Lehmann's bounds on three ¹Σ⁺ levels of OH⁷⁺ at R = 0.4 bohr

Two electrons move in the continuum around fixed nuclei: O and H are a distance R apart, where R = 0.4. In atomic units Ĥ = h₁ + h₂ + 1/r₁₂, with h = −∇²/2 − 8/r_O − 1/r_H. Energies omit the nuclear repulsion, 8/0.4 = 20. The point group is C∞v, of whose rotations about the z axis only multiples of 45° are used to sort the states. In the sector ¹Σ⁺ (totally symmetric), the levels are E₀ ≤ E₁ ≤ …, with each multiplet counted once. Enclose the lowest few together.

Energy bounds are rounded outwards (lower ones and ρ down, upper ones up), and certified gaps are rounded up. Heights above E₀ and their percentages come from the printed bounds.

The states of h below −2.1 are counted by the eigenvalues above 1 of its Birman–Schwinger kernel. Expanding that in 1300 Sturmians, with a bound on the rest, shows that eigenvalue number 31 is at most 0.886, so there are only 30: 10×σ + 6×π + 3×δ + φ. Gaussian orbitals |i⟩ approximate those, and 3×π + 5×σ + δ more allow for correlation. Bounds on their residuals prove h ≥ Σ eᵢ|i⟩⟨i| − 2.1(1 − P), where P projects on all 43. These are the main ones used below, with their radius about the centre of charge, their mean inverse distance from each kind of centre (which shows where they sit) and their e:

orbital | √⟨r²⟩ | ⟨1/r_O⟩ | ⟨1/r_H⟩ | e
1σ | 0.219 | 8.00 | 2.53 | −34.509
2σ | 0.610 | 2.27 | 2.93 | −10.664
3σ | 0.768 | 2.08 | 1.24 | −9.217
4σ | 1.5 | 1.00 | 1.15 | −4.628
5σ | 1.2 | 1.03 | 1.11 | −4.587
6σ | 1.7 | 0.94 | 0.68 | −4.217
7σ | 2.7 | 0.56 | 0.62 | −2.581

Without repulsion a configuration has its bare energy, the sum of its e. A state with an electron outside P is only known to lie above −34.509 − 2.1 = −36.609, a ceiling on every bound from these orbitals. Bazley's projection restores part of the repulsion: by Cauchy–Schwarz, 1/r₁₂ is at least the operator that is (Q r₁₂ Q)⁻¹ on a set Q of configurations and 0 elsewhere, so that replacement lowers every level.

Alone in Q, a configuration is lifted by 1/⟨r₁₂⟩, which is less than its true ⟨1/r₁₂⟩, while the others stay at their bare energies. The lowest few are:

sector | configuration | bare | ⟨r₁₂⟩ | bare + 1/⟨r₁₂⟩ | ⟨1/r₁₂⟩
¹Σ⁺ | (1σ)² | −34.509 − 34.509 = −69.018 | 0.2729 | −65.35 | 5.01
¹Σ⁺ | 1σ 2σ | −34.509 − 10.664 = −45.173 | 0.5908 | −43.48 | 2.31
¹Σ⁺ | 1σ 3σ | −34.509 − 9.217 = −43.726 | 0.7144 | −42.33 | 1.97
¹Σ⁺ | 1σ 4σ | −34.509 − 4.628 = −39.137 | 1.391 | −38.42 | 0.994
¹Σ⁺ | 1σ 5σ | −34.509 − 4.587 = −39.096 | 1.178 | −38.25 | 1.04
¹Σ⁺ | 1σ 6σ | −34.509 − 4.217 = −38.726 | 1.566 | −38.09 | 0.911
¹Σ⁺ | 1σ 7σ | −34.509 − 2.581 = −37.090 | 2.534 | −36.70 | 0.558

That projection supplies a ρ ≤ Eₙ. Take the lowest n Ritz functions ψ of K correlated Gaussians, with upper bounds λ and residuals r = (Ĥ − λ)ψ. If their matrix of (Ĥ − x)(Ĥ − ρ) has k negative eigenvalues, then at least k levels lie between x and ρ, so Eₙ₋ₖ > x. That is Lehmann's bound. Even with half its kinetic energy, h is certified to stay above −68. So with T the electrons' kinetic energy and any s > 0, Ĥ + c ≥ (T + s)/2 for c = 136 + s/2. Dividing the product by Ĥ + c gives a weighted bound, in which (ρ + c)μ takes the place of ‖r‖² when x is near λ, for a certified μ ≥ 2⟨r|(T + s)⁻¹|r⟩. For comparison, "one by one" estimates the gap from applying that to single functions from the top down, each taking as its ρ the better of the result for the level above and Bazley's bound on it.

¹Σ⁺ has 15·16/2 (σ⊗σ) + 9·10/2 (π⊗π) + 4·5/2 (δ⊗δ) + 1·2/2 (φ⊗φ) = 176 configurations. With Q made from the lowest orbitals:

orbitals | size of Q | E₀ ≥ | E₁ ≥ | E₂ ≥ | E₃ ≥
1 | 1 | −65.354 | −45.173 | −43.726 | −39.137
2 | 3 | −65.307 | −43.726 | −43.453 | −39.137
4 | 4 | −65.297 | −43.726 | −43.449 | −39.137
5 | 7 | −65.218 | −43.449 | −42.257 | −39.137
7 | 16 | −65.206 | −43.378 | −42.254 | −38.726
13 | 22 | −65.201 | −43.375 | −42.252 | −38.726
17 | 52 | −65.177 | −43.353 | −42.190 | −38.345
30 | 83 | −65.167 | −43.351 | −42.171 | −38.345
35 | 126 | −65.022 | −43.226 | −42.054 | −38.266
43 | 176 | −64.486 | −43.076 | −41.922 | −38.221

Take n = 3, ρ = −38.23, s = 50 and c = 161. In brackets is each Ritz value's gap to its weighted lower bound, with both rounded outwards:

K | λ₀ | λ₁ | λ₂ | seconds
12 | −63.941 (2.623) | −42.502 (18.178) | −41.531 (18.123) | 0.5
24 | −64.131 (0.350) | −42.927 (3.617) | −41.813 (2.623) | 0.9
48 | −64.156 (0.041) | −42.990 (0.376) | −41.856 (0.326) | 2.3
96 | −64.1595 (0.0033) | −42.996 (0.038) | −41.860 (0.030) | 5.6
192 | −64.15977 (0.00036) | −42.9970 (0.0041) | −41.8606 (0.0049) | 18
384 | −64.159799 (0.000042) | −42.99713 (0.00087) | −41.86070 (0.00078) | 68

At K = 384, the certified gaps compare with the estimates from the matrix's diagonal alone:

level | ‖r‖²/(ρ − λ) | unweighted gap | μ(ρ + c)/(ρ − λ) | weighted gap | one by one
E₀ | 22.2/25.929799 ≈ 0.86 | 0.87 | 8.69×10⁻⁶·122.77/25.929799 ≈ 4.1×10⁻⁵ | 0.000042 | 4.8×10⁻⁵
E₁ | 21.8/4.76713 ≈ 4.6 | 5.2 | 3.33×10⁻⁵·122.77/4.76713 ≈ 0.00086 | 0.00087 | 0.0035
E₂ | 22.3/3.63070 ≈ 6.1 | 5.6 | 2.29×10⁻⁵·122.77/3.63070 ≈ 0.00077 | 0.00078 | 0.00077

level | leading configurations (uncertified) | best enclosure | height above E₀
E₀ | (1σ)² over 99% | [−64.159841, −64.159799] | —
E₁ | 1σ 2σ 98% | [−42.99800, −42.99713] | [21.161799, 21.162711] (±0.0022%)
E₂ | 1σ 3σ 97% | [−41.86148, −41.86070] | [22.298319, 22.299141] (±0.0018%)